Hydrogen in a hard sphere with a cubic field and an electric field

In atomic units and without spin, H = ½p² − 1/r + 0.004(x⁴ + y⁴ + z⁴ − 3x²y² − 3y²z² − 3z²x²) + 0.2z in the continuum ball r < 4, with ψ = 0 at its wall. Enclose E, the lowest level with L_z ≡ 0 mod 4 and even parity in y. Levels are counted within that sector.

Bounds are rounded outwards (lower ones and floors down, upper ones up). Gaps come from the printed numbers.

Split off U = 0.004(x⁴ + y⁴ + z⁴ − 3x²y² − 3y²z² − 3z²x²) + 0.2z, which is at least −256/375 − 0.8 = −556/375 in the ball. The rest separates, and local energies bound its first levels:
level | orbital (m) | at least | with U = −556/375
1 | 1s | −0.4833 | −1.9660
2 | 2p (0) | 0.1435 | −1.3392
3 | 2s | 0.4202 | −1.0625
4 | 3d (0) | 0.6213 | −0.8614
5 | 4f (0) | 1.1430 | −0.3397
6 | 3p (0) | 1.2615 | −0.2212
7 | 5g (0) | 1.7299 | 0.2472

Try f = (4 − r)Y(0, 0), where Y(ℓ, m) are normalized spherical harmonics with Condon–Shortley signs, taken real and going as cos mφ.
  (x⁴ + y⁴ + z⁴ − 3x²y² − 3y²z² − 3z²x²)Y(0, 0) = r⁴[(√35/21)Y(4, 4) + (1/3)Y(4, 0)], and ⟨r⁴⟩ = 640/21.
  zY(0, 0) = r[(√3/3)Y(1, 0)], and ⟨r⟩ = 2.
With ⟨½p²⟩ = 5/16 and ⟨1/r⟩ = 5/8, E ≤ 0.3125 − 0.625 ≤ −0.3125, and the variance is 0.2437. Temple's bound E ≥ ⟨H⟩ − variance/(ρ − ⟨H⟩) needs a floor ρ under level 2 but above ⟨H⟩, and −1.3392 is too low.

To raise it, replace U by sU − (556/375)(1 − s), so that every level rises with s. A floor ρ for one level then stays valid at larger s. There, each negative root of (H − ρ)v = μ(H − ρ)²v in a basis gives a floor ρ + 1/μ for one of the levels below (Lehmann). With 184 polynomials, and each s chosen beforehand from their Ritz values:
s | floor used | new floors, from level 1 | seconds, given the matrices
0.3 | 0.2472 for level 7 | −1.5255, −0.9122, −0.6105, −0.4032, 0.1137, 0.2225 | 0.01
0.35 | 0.2225 for level 6 | −1.4530, −0.8440, −0.5342, −0.3277, 0.1878 | 0.01
0.65 | 0.1878 for level 5 | −1.0232, −0.4464, −0.0764, 0.1211 | 0.01
0.75 | 0.1211 for level 4 | −0.8821, −0.3168, 0.0746 | 0.01
1 | 0.0746 for level 3 | −0.5345, 0.0039 | 0.01
With ρ = 0.0039 as the floor for level 2, the single function f gives about −0.31250 − 0.2437/0.3164, so E ≥ −1.09. Four orthogonal functions, each normalized, do better:
function | row of H | row of H² | coefficient
(4 − r)Y(0, 0) | −0.3125, 0.3307, 0.2469, 0 | 0.3414, 0.0509, 0.0270, 0.1345 | 10
(4 − r)(r − 2)Y(0, 0) | 0.3307, 0.4375, 0.1633, 0.2108 | 0.0509, 1.0190, 0.2756, 0.5771 | −1
r(4 − r)Y(1, 0) | 0.2469, 0.1633, 0.2188, 0.3147 | 0.0270, 0.2756, 0.3941, 1.0241 | −5
r(4 − r)(r − 5/2)Y(1, 0) | 0, 0.2108, 0.3147, 1.4813 | 0.1345, 0.5771, 1.0241, 4.6779 | 1
That mixture has ⟨H⟩ ≈ −57.1008/127 ≈ −0.4496, ⟨H²⟩ ≈ 40.0222/127 ≈ 0.3151 and variance 0.113, so −0.70 ≤ E ≤ −0.44.

Lehmann's lower bound is Temple's for the best mixture. Here it and Ritz's upper bound use polynomials in r, x, y and z that vanish at the wall, and Δ ≈ 0.538 is the distance to level 2.
degree | functions | Lehmann from 0.0039 | Ritz | gap/Δ | seconds, given the matrices
1 | 1 | −1.09 | −0.31 | 1.4 | 0.003
2 | 3 | −0.76 | −0.48 | 0.52 | 0.003
3 | 6 | −0.63 | −0.52 | 0.20 | 0.003
4 | 10 | −0.546 | −0.533 | 0.024 | 0.003
5 | 16 | −0.5360 | −0.5341 | 0.0035 | 0.003
7 | 34 | −0.534497 | −0.534480 | 3.2e-5 | 0.004
9 | 61 | −0.5344874 | −0.5344843 | 5.8e-6 | 0.005
11 | 100 | −0.534484823 | −0.534484728 | 1.8e-7 | 0.008
The first floor, −1.3392, is below E itself.

The best function has ⟨x⁴ + y⁴ + z⁴ − 3x²y² − 3y²z² − 3z²x²⟩ ≈ −0.498 (f has 0) and ⟨z⟩ ≈ −0.530 (f has 0), and its largest weights are 0.9183 on Y(0, 0), 0.0783 on Y(1, 0), 0.0029 on Y(2, 0), 2.8e-4 on Y(4, 0) and 1.2e-4 on Y(4, 4) (uncertified).

Scaling the applied fields:
factor | steps in s | level 2's floor before | after | lower | upper
0.1 | 1 | −0.0048 | 0.1414 | −0.483749 | −0.483747
0.3 | 2 | −0.3013 | 0.1257 | −0.487633 | −0.487632
0.7 | 4 | −0.8944 | 0.0179 | −0.507649 | −0.507648
1 | 5 | −1.3392 | 0.0039 | −0.534485 | −0.534484
1.3 | 8 | −1.7840 | −0.0580 | −0.572826 | −0.572825